A Schur complement for two electrons on a sawtooth ring of four triangles

The bonds ⟨ij⟩ are 1–2, 1–3, 1–7, 1–8, 2–3, 3–4, 3–5, 4–5, 5–6, 5–7, 6–7, 7–8. An up and a down electron hop with amplitude −t, and have energy U on the same site and V on bonded sites. Enclose the lowest eigenvalue E₀ for
  (a) t = 2; U = 8; V = 1
  (b) t = 1; U = 6; V = −2
  (c) t = 1; U = 12; V = 3

Bounds, including intermediate ones, are rounded outwards (lower ones down, upper ones up). Percentages come from the rounded numbers as printed.

(a) Let ψ depend on the particles' sites, in the order named. No off-diagonal element is positive, so by Perron–Frobenius some ground state is nonnegative and has every symmetry. Up to the site permutations (1 3 5 7)(2 4 6 8) and (1 3)(4 8)(5 7), and exchanging the electrons, the amplitudes (with their weights) are ψ₁ on [1,1] (4), ψ₂ on [1,2] (16), ψ₃ on [1,3] (8), ψ₄ on [1,4] (16), ψ₅ on [1,5] (4), ψ₆ on [2,2] (4), ψ₇ on [2,4] (8), ψ₈ on [2,6] (4). The weight w counts the configurations that share an amplitude. H is symmetric for the squared norm Σ wψ², and ⟨H⟩ = Σ wψ(Hψ)/Σ wψ². On the amplitudes, H acts as
  (Hψ)₁ = 8ψ₁ − 8ψ₂ − 8ψ₃
  (Hψ)₂ = −2ψ₁ − ψ₂ − 2ψ₃ − 2ψ₄ − 2ψ₆ − 2ψ₇
  (Hψ)₃ = −4ψ₁ − 4ψ₂ + ψ₃ − 4ψ₄ − 4ψ₅
  (Hψ)₄ = −2ψ₂ − 2ψ₃ − 2ψ₄ − 2ψ₅ − 2ψ₇ − 2ψ₈
  (Hψ)₅ = −8ψ₃ − 8ψ₄
  (Hψ)₆ = −8ψ₂ + 8ψ₆
  (Hψ)₇ = −4ψ₂ − 4ψ₄
  (Hψ)₈ = −8ψ₄

Single out ψ₄, which has the lowest diagonal entry. Call its index a, and write Hₐₖ for the coefficient of ψₖ in (Hψ)ₐ. The block Q of the other amplitudes has no positive off-diagonal element. So for any positive vector u, it exceeds the diagonal matrix of the ratios dₖ = (Qu)ₖ/uₖ by a sum of squares. Eliminating those amplitudes then proves H ≥ E, if E is below every dₖ and Σₖ HₐₖHₖₐ/(dₖ − E) ≤ Hₐₐ − E. With u = (1, …, 1) the ratios are −8, −9, −11, −8, 0, −4, 0, and E = −12.87 passes:
  4/(−9 + 12.87) + 8/(−11 + 12.87) + 16/(−8 + 12.87) + 8/(−4 + 12.87) + 16/(0 + 12.87) ≤ 10.7423 ≤ −2 + 12.87 = 10.87.

With u = (20, 18, 31, 37, 8, 15, 17) the ratios are −58/5, −83/9, −269/31, −248/37, −10, −24/5, 0, and E = −11.79 passes:
  4/(−83/9 + 11.79) + 8/(−269/31 + 11.79) + 16/(−248/37 + 11.79) + 8/(−24/5 + 11.79) + 16/(0 + 11.79) ≤ 9.7747 ≤ −2 + 11.79 = 9.79.

For an upper bound, ψ = (6, 5, 9, 7, 11, 2, 4, 5) has Hψ = (−64, −61, −107, −82, −128, −24, −48, −56) and ⟨H⟩ = (−1536 − 4880 − 7704 − 9184 − 5632 − 192 − 1536 − 1120)/(144 + 400 + 648 + 784 + 484 + 16 + 128 + 100) = −3973/338 ≤ −11.7544. Second-order perturbation theory, Hₐₐ − Σₖ HₐₖHₖₐ/(Hₖₖ − Hₐₐ), gives −2 − 4 − 8/3 − 8 − 4 − 8 ≈ −28.667, provably too low.

Hence −11.79 ≤ E₀ ≤ −11.7544, a gap of 0.30% of the trial energy's depth below the best unsymmetrized configuration (at 0). Numerically (uncertified) E₀ ≈ −11.7614, so the lower bound has 80% of the slack.

(b) Now
  (Hψ)₁ = 6ψ₁ − 4ψ₂ − 4ψ₃
  (Hψ)₂ = −ψ₁ − 3ψ₂ − ψ₃ − ψ₄ − ψ₆ − ψ₇
  (Hψ)₃ = −2ψ₁ − 2ψ₂ − 2ψ₃ − 2ψ₄ − 2ψ₅
  (Hψ)₄ = −ψ₂ − ψ₃ − ψ₄ − ψ₅ − ψ₇ − ψ₈
  (Hψ)₅ = −4ψ₃ − 4ψ₄
  (Hψ)₆ = −4ψ₂ + 6ψ₆
  (Hψ)₇ = −2ψ₂ − 2ψ₄
  (Hψ)₈ = −4ψ₄

Single out ψ₂. With u = (6, 11, 6, 10, 3, 4, 4) the ratios are −4/3, −6, −35/6, −34/5, 6, −3, −6, and E = −7.1 passes:
  4/(−4/3 + 7.1) + 2/(−6 + 7.1) + 1/(−35/6 + 7.1) + 4/(6 + 7.1) + 2/(−3 + 7.1) ≤ 4.0945 ≤ −3 + 7.1 = 4.1.

For an upper bound, ψ = (7, 9, 14, 7, 12, 3, 5, 4) has Hψ = (−50, −63, −98, −51, −84, −18, −32, −28) and ⟨H⟩ = (−1400 − 9072 − 10976 − 5712 − 4032 − 216 − 1280 − 448)/(196 + 1296 + 1568 + 784 + 576 + 36 + 200 + 64) = −2071/295 ≤ −7.0203. Second-order perturbation theory gives −3 − 4/9 − 2 − 1/2 − 4/9 − 2/3 ≈ −7.056, within the bounds.

Hence −7.1 ≤ E₀ ≤ −7.0203, a gap of 1.6% of the trial energy's depth below the best unsymmetrized configuration (at −2). Numerically E₀ ≈ −7.0249, so the lower bound has 94% of the slack.

(c) Now
  (Hψ)₁ = 12ψ₁ − 4ψ₂ − 4ψ₃
  (Hψ)₂ = −ψ₁ + 2ψ₂ − ψ₃ − ψ₄ − ψ₆ − ψ₇
  (Hψ)₃ = −2ψ₁ − 2ψ₂ + 3ψ₃ − 2ψ₄ − 2ψ₅
  (Hψ)₄ = −ψ₂ − ψ₃ − ψ₄ − ψ₅ − ψ₇ − ψ₈
  (Hψ)₅ = −4ψ₃ − 4ψ₄
  (Hψ)₆ = −4ψ₂ + 12ψ₆
  (Hψ)₇ = −2ψ₂ − 2ψ₄
  (Hψ)₈ = −4ψ₄

Single out ψ₄. With u = (1, …, 1) the ratios are 4, −2, −3, −4, 8, −2, 0, and E = −5.67 passes:
  1/(−2 + 5.67) + 2/(−3 + 5.67) + 4/(−4 + 5.67) + 2/(−2 + 5.67) + 4/(0 + 5.67) ≤ 4.6672 ≤ −1 + 5.67 = 4.67.

With u = (3, 3, 6, 10, 1, 4, 6) the ratios are 0, −8/3, −7/3, −12/5, 0, −3/2, 0, and E = −5.04 passes:
  1/(−8/3 + 5.04) + 2/(−7/3 + 5.04) + 4/(−12/5 + 5.04) + 2/(−3/2 + 5.04) + 4/(0 + 5.04) ≤ 4.0341 ≤ −1 + 5.04 = 4.04.

For an upper bound, ψ = (3, 4, 8, 10, 14, 1, 6, 8) has Hψ = (−12, −20, −38, −50, −72, −4, −28, −40) and ⟨H⟩ = (−144 − 1280 − 2432 − 8000 − 4032 − 16 − 1344 − 1280)/(36 + 256 + 512 + 1600 + 784 + 4 + 288 + 256) = −2316/467 ≤ −4.9593. Second-order perturbation theory gives −1 − 1/3 − 1/2 − 4 − 2 − 4 ≈ −11.833, provably too low.

Hence −5.04 ≤ E₀ ≤ −4.9593, a gap of 1.6% of the trial energy's depth below the best unsymmetrized configuration (at 0). Numerically E₀ ≈ −4.9634, so the lower bound has 95% of the slack.